A rank-one comparison for the transverse-field Ising model on a square pyramid

Each site has a spin ½ with Pauli matrices X, Y, Z, and a string is a product of these. Enclose the lowest eigenvalue E₀ of
  (a) H = Z₁Z₂ + Z₁Z₄ + 2Z₁Z₅ + Z₂Z₃ + 2Z₂Z₅ + Z₃Z₄ + 2Z₃Z₅ + 2Z₄Z₅ − 4X₁ − 4X₂ − 4X₃ − 4X₄ − 4X₅
  (b) H = 2Z₁Z₂ + 2Z₁Z₄ − Z₁Z₅ + 2Z₂Z₃ + Z₂Z₅ + 2Z₃Z₄ − Z₃Z₅ + Z₄Z₅ − 2X₁ − 2X₂ − 2X₃ − 3X₄ − 2X₅
  (c) H = Z₁Z₂ + Z₁Z₄ + 2Z₁Z₅ + Z₂Z₃ + 2Z₂Z₅ + Z₃Z₄ + 2Z₃Z₅ + 2Z₄Z₅ − 2X₁ − 2X₂ − 2X₃ − 2X₄ − 3X₅

Bounds, including intermediate ones, are rounded outwards (lower ones down, upper ones up). Percentages come from the rounded numbers as printed.

(a) Write H = T + V, with T the field. Flipping all spins changes neither. In the Z basis and in binary order from all up, with the first spin kept up, V = 12, −4, 4, −4, 4, −4, 0, 0, 4, −4, −4, −4, 0, 0, −4, 4. Adding the two minima gives E₀ ≥ −20 − 4 = −24.

By Perron–Frobenius the ground state is even under that flip, and an even excitation of T's ground state φ reverses at least two X's. In the even sector, T's lowest level is −20 and its next is Δ = 2(4 + 4) = 16 higher, so there T ≥ −4 − 16|φ⟩⟨φ|. With D = V + 16.99, this gives H + 20.99 ≥ D − Δ|φ⟩⟨φ|. As D is positive, the right side is nonnegative just when ⟨φ|D⁻¹|φ⟩ ≤ 1/Δ, and φ weights all configurations equally. Counting equal values of V together, 16⟨φ|D⁻¹|φ⟩ is
  7/12.99 + 4/16.99 + 4/20.99 + 1/28.99 ≤ 0.9994 ≤ 16/16,
which proves E₀ ≥ −20.99.

For an upper bound, start from the state with X₁ = X₂ = X₃ = X₄ = X₅ = 1. With c = cos θ and s = sin θ, U = exp(iθG/2) has U†PU = cP + i·sPG if P anticommutes with G. Apply U in turn for
  G = Z₁Y₅, c₁ = 24/25, s₁ = −7/25
  G = Y₃Z₅, c₂ = 24/25, s₂ = −7/25
  G = Z₂Y₅, c₃ = 40/41, s₃ = −9/41
  G = Z₄Y₅, c₄ = 40/41, s₄ = −9/41
Only products of the fixed strings have nonzero means in the starting state, so ⟨Z₁Z₂⟩ = ⟨Z₁Z₄⟩ = ⟨Z₂Z₃⟩ = ⟨Z₃Z₄⟩ = 0, ⟨Z₁Z₅⟩ = s₁c₃c₄ = −448/1681, ⟨Z₂Z₅⟩ = c₁c₂s₃c₄ = −41472/210125, ⟨Z₃Z₅⟩ = s₂c₃c₄ = −448/1681, ⟨Z₄Z₅⟩ = c₁c₂c₃s₄ = −41472/210125, ⟨X₁⟩ = c₁ = 24/25, ⟨X₂⟩ = c₃ = 40/41, ⟨X₃⟩ = c₂ = 24/25, ⟨X₄⟩ = c₄ = 40/41, ⟨X₅⟩ = c₁c₂c₃c₄ = 36864/42025. This gives ⟨H⟩ = 2·(−448/1681) + 2·(−41472/210125) + 2·(−448/1681) + 2·(−41472/210125) − 4·(24/25) − 4·(40/41) − 4·(24/25) − 4·(40/41) − 4·(36864/42025) ≤ −20.8491.

Hence −20.99 ≤ E₀ ≤ −20.8491, a gap of 17% of the trial energy's depth below the lowest level of the field alone (at −20). Numerically (uncertified) E₀ ≈ −20.9719, so the upper bound has 87% of the slack.

(b) Now V = 8, 8, −2, 2, 2, −2, 0, 0, −2, 2, −12, −4, 0, 0, −2, 2. Adding the two minima gives E₀ ≥ −11 − 12 = −23.

In the even sector, T's lowest level is −11 and its next is Δ = 2(2 + 2) = 8 higher, so there T ≥ −3 − 8|φ⟩⟨φ|. With D = V + 13.16, this gives H + 16.16 ≥ D − Δ|φ⟩⟨φ|. Then 16⟨φ|D⁻¹|φ⟩ is
  1/1.16 + 1/9.16 + 4/11.16 + 4/13.16 + 4/15.16 + 2/21.16 ≤ 1.9920 ≤ 16/8,
which proves E₀ ≥ −16.16.

For an upper bound, take these blocks side by side (unnormalized, with Z = 1 on ↑):
  |↑⟩ + 4|↓⟩ on site 1, with ⟨X₁⟩ = 8/17, ⟨Z₁⟩ = −15/17
  5|↑⟩ + |↓⟩ on site 2, with ⟨X₂⟩ = 5/13, ⟨Z₂⟩ = 12/13
  |↑⟩ + 4|↓⟩ on site 3, with ⟨X₃⟩ = 8/17, ⟨Z₃⟩ = −15/17
  3|↑⟩ + |↓⟩ on site 4, with ⟨X₄⟩ = 3/5, ⟨Z₄⟩ = 4/5
  |↑⟩ + 4|↓⟩ on site 5, with ⟨X₅⟩ = 8/17, ⟨Z₅⟩ = −15/17
A term's mean is the product of its parts' means in the blocks. This gives ⟨H⟩ = 2·(−15/17)·(12/13) + 2·(−15/17)·(4/5) − (−15/17)·(−15/17) + 2·(12/13)·(−15/17) + (12/13)·(−15/17) + 2·(−15/17)·(4/5) − (−15/17)·(−15/17) + (4/5)·(−15/17) − 2·(8/17) − 2·(5/13) − 2·(8/17) − 3·(3/5) − 2·(8/17) ≤ −14.5516.

Hence −16.16 ≤ E₀ ≤ −14.5516, a gap of 45% of the trial energy's depth below the lowest level of the field alone (at −11). Numerically E₀ ≈ −14.8568, so the lower bound has 81% of the slack.

(c) Now V = 12, −4, 4, −4, 4, −4, 0, 0, 4, −4, −4, −4, 0, 0, −4, 4. Adding the two minima gives E₀ ≥ −11 − 4 = −15.

In the even sector, T's lowest level is −11 and its next is Δ = 2(2 + 2) = 8 higher, so there T ≥ −3 − 8|φ⟩⟨φ|. With D = V + 9.63, this gives H + 12.63 ≥ D − Δ|φ⟩⟨φ|. Then 16⟨φ|D⁻¹|φ⟩ is
  7/5.63 + 4/9.63 + 4/13.63 + 1/21.63 ≤ 1.9985 ≤ 16/8,
which proves E₀ ≥ −12.63.

For an upper bound, start from the state with X₁ = X₂ = X₃ = X₄ = X₅ = 1. Apply U in turn for
  G = Z₁Y₅, c₁ = 12/13, s₁ = −5/13
  G = Y₃Z₅, c₂ = 12/13, s₂ = −5/13
  G = Z₂Y₅, c₃ = 24/25, s₃ = −7/25
  G = Z₄Y₅, c₄ = 24/25, s₄ = −7/25
Then ⟨Z₁Z₂⟩ = ⟨Z₁Z₄⟩ = ⟨Z₂Z₃⟩ = ⟨Z₃Z₄⟩ = 0, ⟨Z₁Z₅⟩ = s₁c₃c₄ = −576/1625, ⟨Z₂Z₅⟩ = c₁c₂s₃c₄ = −24192/105625, ⟨Z₃Z₅⟩ = s₂c₃c₄ = −576/1625, ⟨Z₄Z₅⟩ = c₁c₂c₃s₄ = −24192/105625, ⟨X₁⟩ = c₁ = 12/13, ⟨X₂⟩ = c₃ = 24/25, ⟨X₃⟩ = c₂ = 12/13, ⟨X₄⟩ = c₄ = 24/25, ⟨X₅⟩ = c₁c₂c₃c₄ = 82944/105625. This gives ⟨H⟩ = 2·(−576/1625) + 2·(−24192/105625) + 2·(−576/1625) + 2·(−24192/105625) − 2·(12/13) − 2·(24/25) − 2·(12/13) − 2·(24/25) − 3·(82944/105625) ≤ −12.2221.

Hence −12.63 ≤ E₀ ≤ −12.2221, a gap of 33% of the trial energy's depth below the lowest level of the field alone (at −11). Numerically E₀ ≈ −12.4284, so the upper bound has 51% of the slack.